Band bottom of a rectangular array of dots and antidots with plane group p2mg

A particle in the infinite continuum has H = −∇²/(4π²) + V. The cell is spanned by perpendicular vectors of lengths 1 and 0.8. With centres in fractional coordinates, V = −1.5 in discs of radius 0.08 centred at (1/4, 0.6) and (3/4, 0.4); V = 1.5 in discs of radius 0.17 centred at (1/4, 0) and (3/4, 0); and V = 0 elsewhere. Bound its least energy E₀.

Bounds are rounded outwards (lower ones down, upper ones up), and each term in a sum's upper bound is rounded up. Percentage widths come from the printed numbers.

The discs fill f = 2×π×0.08²/0.8 ≈ 0.050265 and 2×π×0.17²/0.8 ≈ 0.22698 of the cell. So ⟨V⟩ ≈ 0.26507, its variance is σ² ≈ 0.5535, and −1.5 ≤ E₀ ≤ 0.266. Wave vectors are listed in the reciprocal basis, so exp(2πi G·r) is periodic for integers G = (h, j), and |G|² = h² + 1.5625j². The ground state is periodic, and every wave but the constant has kinetic energy t = |G|² ≥ 1. Temple's bound fails, since 1 − 1.5 doesn't exceed ⟨V⟩. Capping all those t at 1 lowers H to 1 + V minus the projector on the constant. So E is a lower bound if 1 + V − E is positive, with harmonic mean at least 1. At E = −0.606 that mean is 1/(0.050265/0.106 + 0.22698/3.106 + 0.722755/1.606) ≈ 1.0027.

The Fourier coefficients are V(G) = Σ V f F S, where F = 2J₁(x)/x at x = 2π|G| × radius, and S is the mean of exp(−2πi G·r) over the centres. Let w sum |V(G)|² over a set of equivalent G, so that by Parseval the w total σ². Among the first shells, it vanishes for (1, 0) and (3, 0). Off the constant, H ≥ t − 1.5, so by the Schur complement any E below −0.5 with Σ w/(t − 1.5 − E) ≤ ⟨V⟩ − E is a lower bound. Try E = −0.501, with F and w calculated from unrounded values:

G | count | t | x | F | S | w | w/(t − 0.999) ≤
(0, 1) | 2 | 1.5625 | 0.63, 1.34 | 0.951, 0.793 | −0.809, 1 | 0.2153 | 0.3821
(1, 1) | 4 | 2.5625 | 0.80, 1.71 | 0.921, 0.676 | 0.588, 0 | 0.00667 | 0.0043
(2, 0) | 2 | 4 | 1.01, 2.14 | 0.879, 0.528 | −1, −1 | 0.0258 | 0.0086
(2, 1) | 4 | 5.5625 | 1.19, 2.52 | 0.834, 0.391 | 0.809, −1 | 0.1354 | 0.0297
(0, 2) | 2 | 6.25 | 1.26, 2.67 | 0.815, 0.337 | 0.309, 1 | 0.0184 | 0.0036
(1, 2) | 4 | 7.25 | 1.35, 2.88 | 0.788, 0.267 | −0.951, 0 | 0.0128 | 0.0021

The remaining 0.139, or 25% of σ², has t ≥ 10.25 and adds at most 0.0151. The total, 0.4455, is under ⟨V⟩ − E ≥ 0.7660, so E₀ ≥ −0.501, which beats −0.606.

Now keep all waves below t = Λ, and write [g] for a function's matrix in them. Schur's bound subtracts ([V²] − [V]²)/(Λ − 1.5 − E) from [V]. Capping the kinetic energy at Λ replaces [V] by [1/(Λ + V − E)]⁻¹ − Λ + E, since a positive g is at least [1/g]⁻¹. Either way, E is a lower bound if t plus that matrix has no eigenvalue below E.

waves | Λ | Ritz (upper) | Schur | capped | width/(⟨V⟩ − E₀) | time
1 | 1 | 0.27 | −0.96 | −0.61 | 577% | 6 ms
9 | 4 | 0.141 | 0.027 | 0.058 | 54% | 6 ms
23 | 10.25 | 0.119 | 0.099 | 0.102 | 11% | 8 ms
71 | 29 | 0.1134 | 0.1105 | 0.1106 | 1.8% | 17 ms
199 | 80.6 | 0.11275 | 0.11208 | 0.11209 | 0.43% | 72 ms
603 | 239 | 0.11256 | 0.11243 | 0.11243 | 0.085% | 0.6 s

So 0.11243 ≤ E₀ ≤ 0.11256. From 71 waves on, the width falls about as Λ^−1.5. The Ritz state has kinetic energy 0.13, and 10% and 9.3% of its weight in the two sets of discs, which fill 5.0% and 23%.

Second-order perturbation theory has Σw/t ≈ 0.1378 + 0.0026 + 0.0065 + 0.0243 + 0.0029 + 0.0018, plus at most 0.0136. Its energy, in [0.075, 0.090], is provably too low.

At other strengths:

V scaled by | ⟨V⟩ | capped, one wave | E₀ from 199 waves
−1 | −0.265 | −0.879 | [−0.4632, −0.4625]
0.25 | 0.066 | 0.031 | [0.0554, 0.0555]
1 | 0.265 | −0.606 | [0.11209, 0.11275]
4 | 1.060 | −5.059 | [−0.732, −0.713]